Sturmian bounds for H₈⁷⁺ as a piece of the square lattice

Nuclei 1–8, each of charge 1, are fixed in the xy plane at (0,0), (0,1), (1,0), (1,1), (2,0), (2,1), (3,1) and (3,2), in units of 0.6. An electron in ℝ³, at distances r₁, …, r₈ from them, has H = −½Δ − 1/r₁ − … − 1/r₈ in atomic units. We enclose its ground energy E.

Bounds are rounded outwards (lower ones down, upper ones up), and the ratios Mv/v up for E's lower bound and down for its upper one. Gaps and percentages of −E come from the printed bounds.

The point group is Cs, and no two sites are equivalent. The table gives the distances Rᵢⱼ, the potential of the other charges Zⱼ, and ⟨H⟩ (rounded up) in each nucleus's own 1s orbital. Distances, overlaps and matrices are shown rounded, but used unrounded.
site | to 1 | to 2 | to 3 | to 4 | to 5 | to 6 | to 7 | to 8 | Σ Zⱼ/Rᵢⱼ | 1s energy
1 | 0 | 0.6 | 0.6 | 0.849 | 1.2 | 1.34 | 1.90 | 2.16 | 7.08 | −5.23
2 | 0.6 | 0 | 0.849 | 0.6 | 1.34 | 1.2 | 1.8 | 1.90 | 7.17 | −5.30
3 | 0.6 | 0.849 | 0 | 0.6 | 0.6 | 0.849 | 1.34 | 1.70 | 8.69 | −5.81
4 | 0.849 | 0.6 | 0.6 | 0 | 0.849 | 0.6 | 1.2 | 1.34 | 8.94 | −5.94
5 | 1.2 | 1.34 | 0.6 | 0.849 | 0 | 0.6 | 0.849 | 1.34 | 8.01 | −5.70
6 | 1.34 | 1.2 | 0.849 | 0.6 | 0.6 | 0 | 0.6 | 0.849 | 8.94 | −5.94
7 | 1.90 | 1.8 | 1.34 | 1.2 | 0.849 | 0.6 | 0 | 0.6 | 7.17 | −5.30
8 | 2.16 | 1.90 | 1.70 | 1.34 | 1.34 | 0.849 | 0.6 | 0 | 5.91 | −4.86
Site 4 gives E ≤ −5.94, and merging all 8 units of charge gives E ≥ −32.

In the inner product of −½Δ + k²/2, k/rᵢ = Σₙ Pᵢₙ/n, where Pᵢₙ projects on the n² Sturmians of shell n about site i (hydrogen orbitals, all with exponent k). So H ≥ −k²/2 exactly when K = Σ ZᵢPᵢₙ/n is at most k (Birman–Schwinger). Past shell N, replacing 1/n by 1/(N+1) raises K and gives a lower bound on E, while replacing it by 0 gives an upper bound. As Σₙ Pᵢₙ = 1, either leaves a finite matrix.

For N = 1, K ≤ 4 + ½Σ ZᵢPᵢ₁, and that sum's nonzero eigenvalues are those of Mᵢⱼ = S(Rᵢⱼ)Zⱼ, with the overlap S(R) = (1+kR)e^(−kR). For a positive v, the top one lies between the least and greatest (Mv)ᵢ/vᵢ (Collatz–Wielandt). At k = 4.9, S(0.6) = 0.208, S(0.849) = 0.081, S(1.2) = 0.019, S(1.34) = 0.011, S(1.70) = 0.0023, S(1.8) = 0.0015, S(1.90) = 0.00094 and the rest are under 0.0005. Here are M and a v:
M | 1 | 2 | 3 | 4 | 5 | 6 | 7 | 8 | v | Mv/v
1 | 1 | 0.208 | 0.208 | 0.081 | 0.019 | 0.011 | 0.001 | <0.001 | 3 | 1.635
2 | 0.208 | 1 | 0.081 | 0.208 | 0.011 | 0.019 | 0.001 | 0.001 | 3 | 1.636
3 | 0.208 | 0.081 | 1 | 0.208 | 0.208 | 0.081 | 0.011 | 0.002 | 4 | 1.724
4 | 0.081 | 0.208 | 0.208 | 1 | 0.081 | 0.208 | 0.019 | 0.011 | 4 | 1.734
5 | 0.019 | 0.011 | 0.208 | 0.081 | 1 | 0.208 | 0.081 | 0.011 | 4 | 1.586
6 | 0.011 | 0.019 | 0.081 | 0.208 | 0.208 | 1 | 0.208 | 0.081 | 4 | 1.717
7 | 0.001 | 0.001 | 0.011 | 0.019 | 0.081 | 0.208 | 1 | 0.208 | 3 | 1.567
8 | <0.001 | 0.001 | 0.002 | 0.011 | 0.011 | 0.081 | 0.208 | 1 | 2 | 1.523
So K ≤ 4 + 1.734/2 ≤ 4.9, and E ≥ −12.005.
For the upper bound, K ≥ Σ ZᵢPᵢ₁. At k = 2.85, S(0.6) = 0.490, S(0.849) = 0.304, S(1.2) = 0.145, S(1.34) = 0.105, S(1.70) = 0.046, S(1.8) = 0.036, S(1.90) = 0.029 and S(2.16) = 0.015. Here are M and a v:
M | 1 | 2 | 3 | 4 | 5 | 6 | 7 | 8 | v | Mv/v
1 | 1 | 0.490 | 0.490 | 0.304 | 0.145 | 0.105 | 0.029 | 0.015 | 8 | 2.942
2 | 0.490 | 1 | 0.304 | 0.490 | 0.105 | 0.145 | 0.036 | 0.029 | 8 | 2.962
3 | 0.490 | 0.304 | 1 | 0.490 | 0.490 | 0.304 | 0.105 | 0.046 | 11 | 2.906
4 | 0.304 | 0.490 | 0.490 | 1 | 0.304 | 0.490 | 0.145 | 0.105 | 11 | 2.974
5 | 0.145 | 0.105 | 0.490 | 0.304 | 1 | 0.490 | 0.304 | 0.105 | 10 | 2.879
6 | 0.105 | 0.145 | 0.304 | 0.490 | 0.490 | 1 | 0.490 | 0.304 | 11 | 2.872
7 | 0.029 | 0.036 | 0.105 | 0.145 | 0.304 | 0.490 | 1 | 0.490 | 7 | 3.022
8 | 0.015 | 0.029 | 0.046 | 0.105 | 0.105 | 0.304 | 0.490 | 1 | 5 | 2.970
So K reaches 2.872 ≥ 2.85, and E ≤ −4.06125.

More shells, with k tuned, give these bounds in interval arithmetic. Only functions invariant under Cs are needed, as the ground state is positive.
N | functions | tail 8/(N+1) | lower | upper | gap/(−E) | time
1 | 8 | 4 | −11.8 | −4.1 | 90% | 30 ms
2 | 32 | 8/3 | −9.16 | −6.52 | 31% | 20 ms
3 | 80 | 2 | −8.72 | −7.82 | 11% | 30 ms
4 | 160 | 8/5 | −8.62 | −8.34 | 3.3% | 50 ms
6 | 448 | 8/7 | −8.587 | −8.543 | 0.51% | 0.1 s
8 | 960 | 8/9 | −8.581 | −8.566 | 0.18% | 0.6 s
10 | 1760 | 8/11 | −8.5782 | −8.5712 | 0.082% | 2.4 s
From N = 6 to 10 the gap falls like N^−3.6. The upper bound passes site 4's −5.94 by N = 2. An uncertified Ritz calculation in 380 Gaussians gives −8.5754.

A cut only misprices the weight beyond it. Here, uncertified, are the N = 10 trial state's weights ⟨Pᵢₙ⟩ in percent, the Gaussians' ⟨1/rᵢ⟩ = −∂E/∂Zᵢ, and the same derivative of the N = 2 lower bound.
site | n=1 | 2 | 3 | 4 | 5 | 6 | n>6 | ⟨1/rᵢ⟩ | at N=2
1 | 11.1 | 30.5 | 33.6 | 16.6 | 5.0 | 1.6 | 1.6 | 1.16 | 1.46
2 | 12.3 | 32.3 | 33.7 | 15.2 | 4.0 | 1.2 | 1.3 | 1.20 | 1.48
3 | 36.0 | 43.5 | 16.4 | 2.6 | 0.8 | 0.3 | 0.4 | 1.72 | 1.98
4 | 42.4 | 42.9 | 12.4 | 1.3 | 0.5 | 0.2 | 0.3 | 1.84 | 2.03
5 | 27.3 | 45.0 | 22.3 | 3.6 | 1.0 | 0.3 | 0.5 | 1.57 | 1.72
6 | 37.7 | 40.3 | 17.6 | 2.8 | 0.9 | 0.3 | 0.4 | 1.73 | 1.86
7 | 8.9 | 25.3 | 33.2 | 21.1 | 7.1 | 2.2 | 2.2 | 1.07 | 1.29
8 | 2.7 | 12.8 | 28.4 | 30.4 | 16.1 | 5.1 | 4.5 | 0.824 | 1.12
So ⟨−½Δ⟩ ≈ −8.575 + 1.16 + 1.20 + 1.72 + 1.84 + 1.57 + 1.73 + 1.07 + 0.824 ≈ 2.5. Cutting only some sites from 6 shells to 2 drops the lower bound from −8.587 to −8.778 for {8} (2.2% of −E), −8.694 for {7} (1.2%), −8.666 for {1} (0.92%), −8.655 for {2} (0.79%), −8.605 for {5} (0.21%), −8.602 for {6} (0.18%), −8.601 for {3} (0.16%) and −8.596 for {4} (0.11%).

Changing the charge of {4}, at N = 6:
charge | E
0.25 | [−7.321, −7.282]
0.5 | [−7.719, −7.680]
0.75 | [−8.140, −8.099]
1 | [−8.587, −8.543]
1.25 | [−9.062, −9.013]
1.5 | [−9.569, −9.511]
E is concave in it, with slope −⟨1/r₄⟩. So the chords from 1 to 0.5 and 1.5 prove 1.6 ≤ ⟨1/r₄⟩ ≤ 2.06.